A two-dimensional donor with Rashba and Dresselhaus couplings, in an in-plane Zeeman field

In effective atomic units, H = ½p² + 1.75σ_xp_y − 1.25σ_yp_x − ½σ_x − 1/r, with Pauli matrices σ. The Rashba and Dresselhaus constants are 1.5 and 0.25, with x along [110]. Enclose E, the lowest level with even parity under x → −x combined with σ_x, in the 2D continuum.

Bounds, including intermediate ones, are rounded outwards (lower ones down, upper ones up). Gaps and percentages come from the printed numbers.

Without the attraction, H₀ has the lowest band ½p² − √((1.75p_y − 0.5)² + (1.25p_x)²). At its minimum the spin lies along the field, and the energy is E₀ = −1.75²/2 − 0.5 = −65/32. Below, a label (m, spin) stands for its normalized projection on the mirror sector, so that m = 0 with ↑ has the spinor (|↑⟩ + |↓⟩)/√2.

Absorbing the coupling into a matrix gauge field costs at most (1.5625 + 3.0625)/2, so the diamagnetic inequality gives E ≥ −2 − 2.3125 − 0.5 = −4.8125. Giving 0.265p² to the attraction puts its lowest level in this sector, n = 1/2, at −2/0.53. Then the band of H₀ − 0.265p² starts at −1.75²/0.94 − 0.5 ≥ −3.758. Together, E ≥ −7.532. From above, the trial function e^(−λr) with n, m, spin = 1/2, 0, ↑ has ⟨H⟩ = 0.5λ² − 2λ − 0.5, and λ = 2 gives E ≤ −2.5.

To prove E ≥ ε, show that H − ε has no negative eigenvalue. For a share t of the kinetic energy, write H − ε = [t(p² + λ²)/2 − 1/r] + W. The bracket is diagonal in the Sturmians, which are Coulomb functions with the common exponent λ and ⟨1/r⟩ = 1. Its entries are tλn − 1, with n = radial nodes + |m| + ½, so only the first few are negative. If W ≥ 0, then W ≥ WP(PWP)⁻¹PW for any projector P (Aronszajn), and with P on a few Sturmians that leaves a finite matrix. For one function φ, with w = ⟨s, Wφ⟩ on each Sturmian s, the determinant changes sign, so that one negative eigenvalue is lifted, if ⟨φ, Wφ⟩ + Σw²/(tλn − 1) < 0. Sturmians left out of a table have w = 0.

Take t = 0.43, λ = 3 and ε = −5.13. Then the band of H₀ − 0.215p² starts at −1.75²/1.14 − 0.5 ≥ −3.18641. That is at least ε + tλ²/2 = −3.195, so W ≥ 0. For the single Sturmian φ with n, m, spin = 1/2, 0, ↑,
  Wφ = [0.855/r + 0.63 + 1.75σ_xp_y − 1.25σ_yp_x − ½σ_x]φ.
The table has each operator's element between s and φ at λ = 1. By scaling, w is their sum with the weights 0.63/3 = 0.21, 1.75, −1.25 and −0.5/3 ≈ −0.16667, plus 0.855 for s = φ.
s (n, m, spin) | overlap | σ_xp_y | σ_yp_x | σ_x | w | tλn − 1 | w²/(tλn − 1)
1/2, 0, ↑ | 1/2 | 0 | 0 | 1/2 | 0.8767 | −0.355 | −2.165
3/2, 0, ↑ | −1/2 | 0 | 0 | −1/2 | −0.02167 | 0.935 | 5.0e-4
3/2, 1, ↑ | 0 | √2/4 | √2/4 | 0 | 0.1768 | 0.935 | 0.03343
3/2, 1, ↓ | 0 | √2/4 | −√2/4 | 0 | 1.061 | 0.935 | 1.204
The last column and ⟨φ, Wφ⟩ = 0.8767 add up to −0.050 < 0. That lifts the bracket's only negative entry, so E ≥ −5.13.

A mixture φ = Σ c·s does better, at t = 0.35, λ = 3 and ε = −4.54. Then the band of H₀ − 0.175p² starts at −1.75²/1.3 − 0.5 = −297/104. That covers ε + tλ²/2 = −2.965. With ⟨X⟩ for ⟨s, Xφ⟩ at λ = 3,
  w = ⟨s, Wφ⟩ = 1.95·n·c + 0.04⟨1⟩ + 1.75⟨σ_xp_y⟩ − 1.25⟨σ_yp_x⟩ − 0.5⟨σ_x⟩.
s (n, m, spin) | c | ⟨1⟩ | ⟨σ_xp_y⟩ | ⟨σ_yp_x⟩ | ⟨σ_x⟩ | w | tλn − 1 | w²/(tλn − 1)
1/2, 0, ↑ | 15 | 2.5000 | −1.7678 | 1.0607 | 2.5000 | 9.0555 | −0.475 | −172.64
3/2, 0, ↑ | 0 | −2.5000 | 0 | 0 | −2.5000 | 1.1500 | 0.575 | 2.3000
3/2, 1, ↑ | −1 | −0.50000 | 5.3033 | 5.3033 | −2.0000 | 0.70665 | 0.575 | 0.868
3/2, 1, ↓ | −4 | −2.0000 | 5.3033 | −5.3033 | −0.50000 | 4.3799 | 0.575 | 33.363
5/2, 0, ↑ | 0 | 0 | 1.7678 | −1.0607 | 0 | 4.4195 | 1.625 | 12.020
5/2, 1, ↑ | 0 | 0.28868 | 0 | 0 | 1.1547 | −0.56580 | 1.625 | 0.197
5/2, 1, ↓ | 0 | 1.15470 | 0 | 0 | 0.288675 | −0.098150 | 1.625 | 0.00593
5/2, 2, ↑ | 0 | 0 | −3.4641 | −3.4641 | 0 | −1.7321 | 1.625 | 1.8463
5/2, 2, ↓ | 0 | 0 | −0.86603 | 0.86603 | 0 | −2.5981 | 1.625 | 4.1539
Here Σ cw = 117.6 and the last column sums to −117.9. Their total is negative, so E ≥ −4.54.

Now P takes all Sturmians with n ≤ N. The upper bound is Rayleigh–Ritz's in the same shells, with its own λ, and both are checked in interval arithmetic.
N | functions | λ | t | lower | upper | gap/binding | seconds, given λ
1/2 | 1 | 3 | 0.43 | −5.13 | −2.5 | 1.1 | 0.009
3/2 | 4 | 2.9 | 0.37 | −4.49 | −4.18 | 0.13 | 0.009
5/2 | 9 | 2.9 | 0.357 | −4.386 | −4.336 | 0.021 | 0.01
9/2 | 25 | 2.9 | 0.35 | −4.36843 | −4.36749 | 4.0e-4 | 0.01
13/2 | 49 | 2.9 | 0.355 | −4.3680980 | −4.368082 | 6.8e-6 | 0.02
19/2 | 100 | 2.9 | 0.35 | −4.368092903 | −4.368092866 | 1.6e-8 | 0.02
The binding energy obeys 2.336842866 ≤ E₀ − E ≤ 2.336842903, and relative gaps use its lower end. The earlier lower bounds fall short of the best upper one by 19% (diamagnetic inequality), 135% (shared kinetic energy), 33% (one-function projection) and 7.4% (mixture).

Perturbation theory from −2 adds −0.5 at first order, and −2.3125 (|m| = 1) at second order. Its total, −4.813, is below the best lower bound by 19% of the binding energy.

Keeping only the lowest angular momenta, at N = 9/2 and the same λ, with t searched afresh:
max abs(m) | its weight in ψ at N = 19/2 (uncertified) | lower | upper
0 | 0.6999 | −5.10 | −2.4
1 | 0.2807 | −4.414 | −4.293
2 | 0.0172 | −4.3736 | −4.358
3 | 0.0020 | −4.36858 | −4.3669

The best Ritz function's moments (uncertified), with the first trial's in brackets, are ⟨1/r⟩ ≈ 4.36 (4.00), ⟨r⟩ ≈ 0.445 (0.500), ⟨σ_xp_y⟩ ≈ −1.55 (0), ⟨σ_yp_x⟩ ≈ 0.607 (0) and ⟨σ_x⟩ ≈ 0.901 (1.00).

Other levels, bounded the same way:
sector | level | lower | upper | level − E ≥ | ≤
odd mirror parity | 1 | −3.5257 | −3.5256 | 0.8423 | 0.8425

Varying the Zeeman field:
Zeeman field | E₀ | binding at least | at most
0 | −49/32 | 2.3969 | 2.3970
0.25 | −57/32 | 2.3638 | 2.3639
0.5 | −65/32 | 2.3368 | 2.3369
1 | −81/32 | 2.2947 | 2.2948
2 | −3.53125 | 2.2382 | 2.2383